Bosons with three-body repulsion on the two-leg ladder at filling 1

Each site of the infinite two-leg ladder holds any number of bosons, n = b†b. A site has 2 leg bonds and 1 rung bond.
H = −Σ_leg K_ij − 2 Σ_rung K_ij + Σ u_i, with K_ij = b_i†b_j + h.c. and u = −(3/2)n(n − 1) + 4n(n − 1)(n − 2).
Bound e, the lowest energy per site at mean density ⟨n⟩ = 1.

Bounds and percentage ranges are rounded outwards (lower ends down, upper ends up). Gaps and other percentages come from the printed numbers.

Anderson's bound writes H as a sum of overlapping cluster Hamiltonians h, each at least its lowest level. A chemical potential handles the density: replacing u by v = u + 3.1n shifts e by 3.1. Each h conserves N = Σ n, so small N can be diagonalized (levels at or near the minimum are rounded down, to certified floors). For the tail of large N, h is bounded by a sum of one-site floors, since ±K_ij ≤ n_i + n_j.
A leg bond has h = −K₁₂ + ¼(v₁ + v₂). On |1, 1⟩, |2, 0⟩ (symmetrized) it is [1.55, −2; −2, 0.8]. For N = 0…4 the lowest levels are 0, −0.225, −0.8599, −0.858, −0.157. For whole n the floor is n³ − 3.375n² + 2.15n ≥ 5n − 11.925 on each end, so h ≥ 5N − 23.85, which is at least 1.15 from N = 5 on.
A rung bond has 2 times the h of a leg bond.
So e ≥ −3.1 − 0.8599 + 1/2 × (−1.7198) ≥ −4.820.

For the star of bonds around a site, let h be 0.52u + 1.94n at the centre, plus the mean of 0.25u + 0.94n − K over its 2 leg neighbours, plus 0.23u + 0.96n − K for its rung neighbour. For N = 0…9 the lowest levels are 0, −0.04, −0.352, −0.506, −0.5621, −0.479, −0.23, 0.413, 1.687, 4.075. For whole n the floor is 2.08n³ − 7.02n² + 4.88n ≥ 3n − 7.68 on the centre, 0.5n³ − 1.6875n² + 1.1575n ≥ 3n − 7.215 on each of 2 tips and 0.92n³ − 3.105n² + 2.145n ≥ 3n − 6.77 on one tip, so h ≥ 3N − 28.88, which is at least 1.12 from N = 10 on. The stars add up to H with u replaced by u + 3.84n, so e ≥ −3.84 − 0.5621 ≥ −4.403.

Trial states bound e from above. The best Gutzwiller product of one-site states that was found has probabilities P(0), P(1), … ≈ 0.304, 0.406, 0.276, 0.014, <0.001, … with |⟨b⟩| = 0.93. From its unrounded amplitudes, on-site energy −0.6079 and hopping −3.4957 give e ≤ −4.103. Products of clusters of 2 sites, holding all the rung bonds, give −4.167. Matrix-product states of bond dimension 2, 4, 8 and 12 give −4.218, −4.240, −4.244 and −4.245.

In the table, a cluster's bonds first have equal weights within a class, each with its share of its ends. Then each u, n and bond gets its own weight. The chemical potential is optimized for every entry. Sectors up to the listed N are certified one by one, on symmetric states, which hold the lowest level by Perron–Frobenius. A double star is a bond and every bond that touches it. 'With all neighbours' adds every adjacent site, and all bonds among them. Gaps from the reweighted bounds to −4.245 are relative to T = 3.60, the size of the hopping energy in the matrix-product state.
clusters | sites | N ≤ | states in the largest sector | e ≥ (equal) | e ≥ (reweighted) | gap | seconds
bonds | 2, 2 | 24 | 13 | −4.820 | −4.820 | 16% | 0.1
stars | 4 | 10 | 161 | −4.404 | −4.403 | 4.4% | 0.2
4-rings | 4 | 10 | 76 | −4.408 | −4.408 | 4.5% | 0.05
double stars | 6, 6 | 15 | 7752 | −4.344 | −4.328 | 2.3% | 3
two 4-rings on one bond | 6 | 15 | 3936 | −4.329 | −4.319 | 2.1% | 0.9
bonds with all neighbours | 6, 6 | 15 | 7752 | −4.331 | −4.319 | 2.1% | 3

Once averaged over the lattice's symmetries, a state has the same ⟨n⟩, ⟨u⟩ and ⟨K⟩ throughout each class, and reweighting exploits that. The optimum of the equally weighted two 4-rings on one bond has these uncertified averages:
part | averages | its best share of the class's u or K
α: 4 sites of degree 2 | ⟨n⟩ = 1.01, ⟨u⟩ = −0.675 | 0.40
β: 2 sites of degree 3 | ⟨n⟩ = 0.99, ⟨u⟩ = −0.643 | 0.60
4 leg bonds α–β | ⟨K⟩ = 1.80 | 1.00
2 rung bonds α–α | ⟨K⟩ = 1.89 | 0.29
1 rung bond β–β | ⟨K⟩ = 1.82 | 0.71
After reweighting, ⟨u⟩ = −0.656 on sites, ⟨K⟩ = 1.80 on leg bonds and ⟨K⟩ = 1.86 on rung bonds. Leaving the weights of n, of u or of the bonds unoptimized gives −4.327, −4.326 or −4.329. With all weights free, also making equivalent sites agree on every P(n) up to n = 4 gives −4.318. At the reweighted optimum (−4.319) the 6-site cluster has N = 6, and P(n) ≈ 0.294, 0.422, 0.273, 0.011, <0.001, … on a site of degree 3, against 0.296, 0.419, 0.274, 0.011, <0.001, … in the matrix-product state. Thus −4.318 ≤ e ≤ −4.245, and the Gutzwiller bound is too high by 3.9% to 6.0% of T.

With the hopping scaled by s, using reweighted two 4-rings on one bond:
s | e ≥ | Gutzwiller e ≤ | its largest |⟨b⟩|
1/4 | −1.776 | −1.702 | 0.78
1/2 | −2.544 | −2.424 | 0.89
3/4 | −3.414 | −3.243 | 0.92
5/4 | −5.242 | −4.988 | 0.95
3/2 | −6.178 | −5.890 | 0.95
2 | −8.076 | −7.728 | 0.96
As e is concave in s, the true hopping energy at s = 1 is at least (−8.076 + 4.245)/1 = −3.831 and at most (−4.245 + 2.544)/0.5 = −3.402.